Temple's inequality for a linear-plus-quadratic potential in three dimensions

(a) A particle in three dimensions has H = −∇² + V with V = r²/5 − r/4 (ħ²/2m = 1). E₀ is its lowest energy with angular momentum ℓ = 1. Enclose E₀ from the mean and variance of H in simple states, with a proved bound on the next level.
(b) As in (a), with V = r²/5 − r/2.
(c) As in (a), with V = r²/5 − r.

Bounds are rounded outwards (lower ones down, upper ones up), ρ is rounded down, and energy variances are rounded up. Gaps and percentages come from the rounded numbers as printed.

(a) Writing ψ = rYf(r), with Y a spherical harmonic, makes f a radial function in 5 dimensions, with ∇²f = f″ + 4f′/r and weight r⁴.

Let E₁ be the next level in this sector. The harmonic potential V₀ = 4r²/25 has levels eₙ = (2/5)(4n + 5). Since
  V − V₀ + 2/5 = r²/25 − r/4 + 2/5 = (1/25)(r − 25/8)² + 3/320 ≥ 0
min–max gives E₁ ≥ 18/5 − 2/5 = 16/5.

If E₁ ≥ ρ, then (H − E₀)(H − ρ) ≥ 0, so a state of mean energy η < ρ and variance σ² gives Temple's bounds η − σ²/(ρ − η) ≤ E₀ ≤ η. Take ρ = 16/5.

For f = φ = e^(−r), (H + 1)f = (r²/5 − r/4 + 4/r)φ. Averaging over the normalized φ², ⟨rⁿ⁺¹⟩/⟨rⁿ⟩ = (n + 5)/2, so ⟨1/r²⟩ = 1/3, ⟨1/r⟩ = 1/2, ⟨r⟩ = 5/2, ⟨r²⟩ = 15/2, ⟨r³⟩ = 105/4 and ⟨r⁴⟩ = 105. Then
  (f, (H + 1)f) = ⟨r²/5 − r/4 + 4/r⟩ = 3/2 − 5/8 + 2 = 23/8
  ‖(H + 1)f‖² = ⟨r⁴/25 − r³/10 + r²/16 + 8r/5 − 2 + 16/r²⟩ = 21/5 − 21/8 + 15/32 + 4 − 2 + 16/3 = 4501/480
so η = −1 + 23/8 = 15/8 and σ² = 4501/480 − (23/8)² = 1067/960. Thus E₀ ≥ 15/8 − (1067/960)/(16/5 − 15/8) = 659/636 > 1.036.

For f = (1 + 5r)φ with φ = e^(−3r/2), (H − 2)f = (r³ − 21r²/20 − 43r/2 + 163/4 − 14/r)φ. Averaging over the normalized φ², ⟨rⁿ⁺¹⟩/⟨rⁿ⟩ = (n + 5)/3, so ⟨1/r²⟩ = 3/4, ⟨1/r⟩ = 3/4, ⟨r⟩ = 5/3, ⟨r²⟩ = 10/3, ⟨r³⟩ = 70/9, ⟨r⁴⟩ = 560/27, ⟨r⁵⟩ = 560/9 and ⟨r⁶⟩ = 5600/27. Then
  ‖f‖² = ⟨25r² + 10r + 1⟩ = 250/3 + 50/3 + 1 = 101
  (f, (H − 2)f) = ⟨5r⁴ − 17r³/4 − 2171r²/20 + 729r/4 − 117/4 − 14/r⟩ = 2800/27 − 595/18 − 2171/6 + 1215/4 − 117/4 − 21/2 = −734/27
  ‖(H − 2)f‖² = ⟨r⁶ − 21r⁵/10 − 16759r⁴/400 + 2533r³/20 + 13947r²/40 − 34457r/20 + 36201/16 − 1141/r + 196/r²⟩ = 5600/27 − 392/3 − 117313/135 + 17731/18 + 4649/4 − 34457/12 + 36201/16 − 3423/4 + 147 = 26969/720
so η = 2 + (−734/27)/101 = 4720/2727 and σ² = (26969/720)/101 − (734/2727)² < 0.299. Thus E₀ ≥ 4720/2727 − 0.299/(16/5 − 4720/2727) > 1.527.

So 1.527 ≤ E₀ ≤ 1.731, a gap of 12% of the height above the bottom of the well (1.73). Numerically (uncertified) E₀ ≈ 1.6543. On the same scale the lower bounds 1.036 and 1.527 miss it by 36% and 7.4%, and the upper bounds 1.875 and 1.731 by 13% and 4.4%. Weinstein's η − σ, which is first order in σ, gives only E₀ ≥ 1.184 for the last state.

(b) The harmonic potential V₀ = r²/9 has levels eₙ = (1/3)(4n + 5). Since
  V − V₀ + 45/64 = 4r²/45 − r/2 + 45/64 = (4/45)(r − 45/16)² ≥ 0
min–max gives E₁ ≥ 3 − 45/64 = 147/64.

Take ρ = 57/25.

For f = φ = r^(3/2) e^(−3r/2), (H + 9/4)f = (r²/5 − r/2 + 21/(2r) − 27/(4r²))φ. Averaging over the normalized φ², ⟨rⁿ⁺¹⟩/⟨rⁿ⟩ = (n + 8)/3, so ⟨1/r⁴⟩ = 27/280, ⟨1/r³⟩ = 9/70, ⟨1/r²⟩ = 3/14, ⟨1/r⟩ = 3/7, ⟨r⟩ = 8/3, ⟨r²⟩ = 8, ⟨r³⟩ = 80/3 and ⟨r⁴⟩ = 880/9. Then
  (f, (H + 9/4)f) = ⟨r²/5 − r/2 + 21/(2r) − 27/(4r²)⟩ = 8/5 − 4/3 + 9/2 − 81/56 = 2789/840
  ‖(H + 9/4)f‖² = ⟨r⁴/25 − r³/5 + r²/4 + 21r/5 − 66/5 + 27/(4r) + 441/(4r²) − 567/(4r³) + 729/(16r⁴)⟩ = 176/45 − 16/3 + 2 + 56/5 − 66/5 + 81/28 + 189/8 − 729/40 + 19683/4480 = 454171/40320
so η = −9/4 + 2789/840 = 899/840 and σ² = 454171/40320 − (2789/840)² < 0.241. Thus E₀ ≥ 899/840 − 0.241/(57/25 − 899/840) > 0.871.

So 0.871 ≤ E₀ ≤ 1.071, a gap of 15% of the height above the bottom of the well (1.34). Numerically (uncertified) E₀ ≈ 1.0279. On the same scale the lower bound misses it by 12%, and the upper by 3.2%. Weinstein's η − σ, which is first order in σ, gives only E₀ ≥ 0.579 for this state.

(c) The harmonic potential V₀ = r²/16 has levels eₙ = (1/4)(4n + 5). Since
  V − V₀ + 20/11 = 11r²/80 − r + 20/11 = (11/80)(r − 40/11)² ≥ 0
min–max gives E₁ ≥ 9/4 − 20/11 = 19/44.

Take ρ = 5/12.

For f = φ = r^(5/2) e^(−3r/2), (H + 9/4)f = (r²/5 − r + 27/(2r) − 55/(4r²))φ. Averaging over the normalized φ², ⟨rⁿ⁺¹⟩/⟨rⁿ⟩ = (n + 10)/3, so ⟨1/r⁴⟩ = 3/112, ⟨1/r³⟩ = 3/56, ⟨1/r²⟩ = 1/8, ⟨1/r⟩ = 1/3, ⟨r⟩ = 10/3, ⟨r²⟩ = 110/9, ⟨r³⟩ = 440/9 and ⟨r⁴⟩ = 5720/27. Then
  (f, (H + 9/4)f) = ⟨r²/5 − r + 27/(2r) − 55/(4r²)⟩ = 22/9 − 10/3 + 9/2 − 55/32 = 545/288
  ‖(H + 9/4)f‖² = ⟨r⁴/25 − 2r³/5 + r² + 27r/5 − 65/2 + 55/(2r) + 729/(4r²) − 1485/(4r³) + 3025/(16r⁴)⟩ = 1144/135 − 176/9 + 110/9 + 18 − 65/2 + 55/6 + 729/32 − 4455/224 + 9075/1792 = 130099/34560
so η = −9/4 + 545/288 = −103/288 and σ² = 130099/34560 − (545/288)² < 0.184. Thus E₀ ≥ −103/288 − 0.184/(5/12 + 103/288) > −0.596.

So −0.596 ≤ E₀ ≤ −0.357, a gap of 28% of the height above the bottom of the well (0.844). Numerically (uncertified) E₀ ≈ −0.4056. On the same scale the lower bound misses it by 23%, and the upper by 5.8%. Weinstein's η − σ, which is first order in σ, gives only E₀ ≥ −0.787 for this state.